Choosing moments to bound the energy of a C₁₂H₁₂ non-Kekulé diradical with one square in the Hubbard model

The molecule is C₁₂H₁₂, with the SMILES [CH2]C([CH2])=CC1=CC(C(=C)C=C)=C1. Its 12 carbons, numbered in that order, have one π orbital each, and the 12 bonds are 1–2–3, 4–5–6–7–8–9, 10–11, 2–4, 5–12, 7–12 and 8–10. The Hamiltonian is H = −t Σ hᵢⱼ + U Σ nᵢ↑nᵢ↓, where hᵢⱼ = Σσ (c†ᵢσ cⱼσ + h.c.) hops along a bond. Here t = 1 and U = 4, so energies are in units of t.

E₀ is the lowest energy of this finite lattice model with 12 π electrons. Which of 10 families of constraints raise a lower bound on it most cheaply?

Bounds are rounded outwards (lower ones down, upper ones up), and in the table of candidates, shares between 1.5% and 2% are rounded down. Unless stated otherwise, gaps and percentages come from the printed numbers.

The Hückel levels are ±2.353, ±1.848, ±1.519, ±0.765, ±0.396 and 0 (twice), so 12 free electrons leave an open shell, with two in the two orbitals at 0, at a total of −13.76. With the interaction, the best determinant found, with Sᶻ = 1, gives E₀ ≤ −5.42108, and a Lanczos vector of spin 1 over 853,776 determinants gives E₀ ≤ −6.43099. Their difference, 1.00991, serves as the correlation energy.

A ground state makes the matrix ⟨A†B⟩ positive semidefinite for A, B in any list of operators, and has ⟨A†(Σnᵢ − 12)⟩ = 0, so the least ⟨H⟩ under these conditions is a lower bound. The first list has 1, cᵢσ, nᵢ, nᵢ↑nᵢ↓, cᵢ↑cᵢ↓, the spins Sᵢ and their adjoints. Averaging over spin rotations, particle–hole conjugation and the four permutations of the atoms that preserve H leaves 223 unknown moments, and the bound is −13.76132, which up to rounding is no better than dropping the interaction. No state has the optimal moments found. They make atom 2 empty, single and double with probabilities p₀ = 0.000, p₁ = 1.000 and p₂ = 0.000, for which Cauchy–Schwarz limits √(⟨h₁₂⟩² + ⟨h₂₃⟩² + ⟨h₂₄⟩²) to √(8p₁)(√p₀ + √p₂) = 0.00, yet they have √(1.278² + 1.278² + 0.844²) = 1.99.

At atom 2 the equations of motion are
  [c₂↑, H] = −c₁↑ − c₃↑ − c₄↑ + 4n₂↓c₂↑,
  [n₂↓c₂↑, H] = 4n₂↓c₂↑ − (n₂↓c₁↑ − S⁻₂c₁↓ + c†₁↓c₂↑c₂↓) − (n₂↓c₃↑ − S⁻₂c₃↓ + c†₃↓c₂↑c₂↓) − (n₂↓c₄↑ − S⁻₂c₄↓ + c†₄↓c₂↑c₂↓).
They suggest some of these 10 candidates, each taken together with adjoints, spin-rotated images and i ↔ j:
- Hubbard operators: nᵢ↓cᵢ↑ on the 12 atoms
- bond hops: c†ᵢσ cⱼσ′ on the 12 bonds
- spin-dressed electrons: Sᶻᵢcⱼ↑ + S⁻ᵢcⱼ↓ on the 12 bonds
- charge-dressed electrons: nᵢcⱼ↑ on the 12 bonds
- spin-3/2 operators: S⁺ᵢcⱼ↓ on the 12 bonds
- assisted hops: Σσ (nᵢ,−σ − ½)c†ᵢσ cⱼσ on the 12 bonds
- distant spin dressings: Sᶻᵢcₖ↑ + S⁻ᵢcₖ↓ on the 14 pairs i, k two bonds apart
- distant pair dressings: c†ₖ↓cᵢ↑cᵢ↓ on the 14 pairs i, k two bonds apart
- three-site density matrices: ρ ⪰ 0 on the 16 connected triples
- four-site density matrices: ρ ⪰ 0 on the 19 connected sets of four

Each round tries every candidate left. The table gives the share of the remaining gap that it closes, and in brackets the moments that it adds. Of those that close at least 2% and a third of the round's largest share, the best per added moment is kept. A row ends when its family is kept, and too large means over 3500 moments. We stop after six rounds. Figures for sets whose bounds aren't printed use unrounded values.

candidate | round 1 | round 2 | round 3 | round 4 | round 5 | round 6
Hubbard operators | 84% (67)
bond hops | 78% (222) | 7% (222) | 16% (210) | 0% (210) | 1% (189) | 4% (165)
spin-dressed electrons | 0% (152) | 59% (218)
charge-dressed electrons | 62% (152) | 16% (218) | 5% (330) | 4% (330) | 6% (449) | 11% (395)
spin-3/2 operators | 0% (98) | 0% (89) | 32% (56)
assisted hops | 47% (452) | 0% (443) | 0% (443) | 0% (443) | 0% (443) | <0.1% (332)
distant spin dressings | 0% (176) | 41% (256) | 60% (407) | 41% (389)
distant pair dressings | 0% (191) | 4% (271) | 1.7% (427) | 2% (427) | 1.6% (627) | 4% (585)
three-site density matrices | 72% (401) | 35% (372) | 48% (318) | 24% (318) | 7% (297)
four-site density matrices | too large | too large | too large | too large | too large | too large

round | added | moments | largest block | seconds for the kept set | E₀ ≥ | gap/correlation energy
1 | Hubbard operators | 290 | 20 | 0.09 | −7.62175 | 118%
2 | spin-dressed electrons | 508 | 38 | 0.3 | −6.91948 | 48%
3 | spin-3/2 operators | 564 | 38 | 0.4 | −6.76298 | 33%
4 | distant spin dressings | 953 | 58 | 1.0 | −6.62851 | 20%
5 | three-site density matrices | 1250 | 58 | 2.7 | −6.61567 | 18%
6 | charge-dressed electrons | 1645 | 76 | 4.7 | −6.59492 | 16%

The spin-dressed electrons work together with the Hubbard operators: they raise the bound by under 0.001 in round 1, but by 0.70227 in round 2. Once the Hubbard operators are in, the gain from bond hops falls from 5.684 to 0.078. Leaving one family out of the final set multiplies its gap by 3.7 (Hubbard operators), 2.6 (spin-dressed electrons), 1.00 (spin-3/2 operators), 1.36 (distant spin dressings), 1.13 (three-site density matrices) and 1.13 (charge-dressed electrons).

Here are some uncertified moments of the optima found, beside the symmetry-averaged trial state's. Spin correlations are left out where the energy needn't fix them yet.

moment | round 1 | round 2 | round 6 | trial state
⟨n₁↑n₁↓⟩ | 0.044 | 0.051 | 0.054 | 0.055
⟨n₂↑n₂↓⟩ | 0.121 | 0.117 | 0.121 | 0.121
⟨n₄↑n₄↓⟩ | 0.077 | 0.088 | 0.094 | 0.094
⟨n₅↑n₅↓⟩ | 0.103 | 0.107 | 0.112 | 0.113
⟨n₆↑n₆↓⟩ | 0.063 | 0.072 | 0.075 | 0.076
⟨n₇↑n₇↓⟩ | 0.097 | 0.103 | 0.110 | 0.111
⟨n₈↑n₈↓⟩ | 0.112 | 0.115 | 0.117 | 0.117
⟨h₁₂⟩ | 1.032 | 0.967 | 0.945 | 0.966
⟨h₂₄⟩ | 0.869 | 0.824 | 0.803 | 0.730
⟨h₄₅⟩ | 1.013 | 1.060 | 1.075 | 1.067
⟨h₅₆⟩ | 0.814 | 0.733 | 0.715 | 0.692
⟨h₆₇⟩ | 0.861 | 0.844 | 0.843 | 0.845
⟨h₇₈⟩ | 0.827 | 0.783 | 0.772 | 0.683
⟨h₈₉⟩ | 1.104 | 1.134 | 1.141 | 1.205
⟨S₁·S₂⟩ | – | −0.366 | −0.319 | −0.333
⟨S₂·S₄⟩ | – | −0.289 | −0.215 | −0.181
⟨S₄·S₅⟩ | – | −0.420 | −0.377 | −0.371
⟨S₅·S₆⟩ | – | −0.280 | −0.219 | −0.224
⟨S₆·S₇⟩ | – | −0.334 | −0.298 | −0.309
⟨S₇·S₈⟩ | – | −0.260 | −0.192 | −0.150

With the multipliers checked in interval arithmetic, the families kept give −6.59492 ≤ E₀ ≤ −6.43099. For other values of U, here is the bracket with the first list and Hubbard operators, and the share of it that one more family closes. Families that would need 1800 moments or more in the original model are left out.

U | 1 | 2 | 8 | 16
E₀ ≤ | −11.258 | −9.233 | −3.763 | −1.987
E₀ ≥ | −11.587 | −9.942 | −5.006 | −2.836
bond hops | 0.3% | 3% | 6% | 4%
spin-dressed electrons | 63% | 62% | 60% | 62%
charge-dressed electrons | 12% | 14% | 19% | 16%
spin-3/2 operators | 0% | 0% | 0% | 0%
assisted hops | 0% | 0% | 0% | 0%
distant spin dressings | 66% | 56% | 27% | 14%
distant pair dressings | 18% | 9% | 1% | 0.1%
three-site density matrices | 43% | 35% | 39% | 42%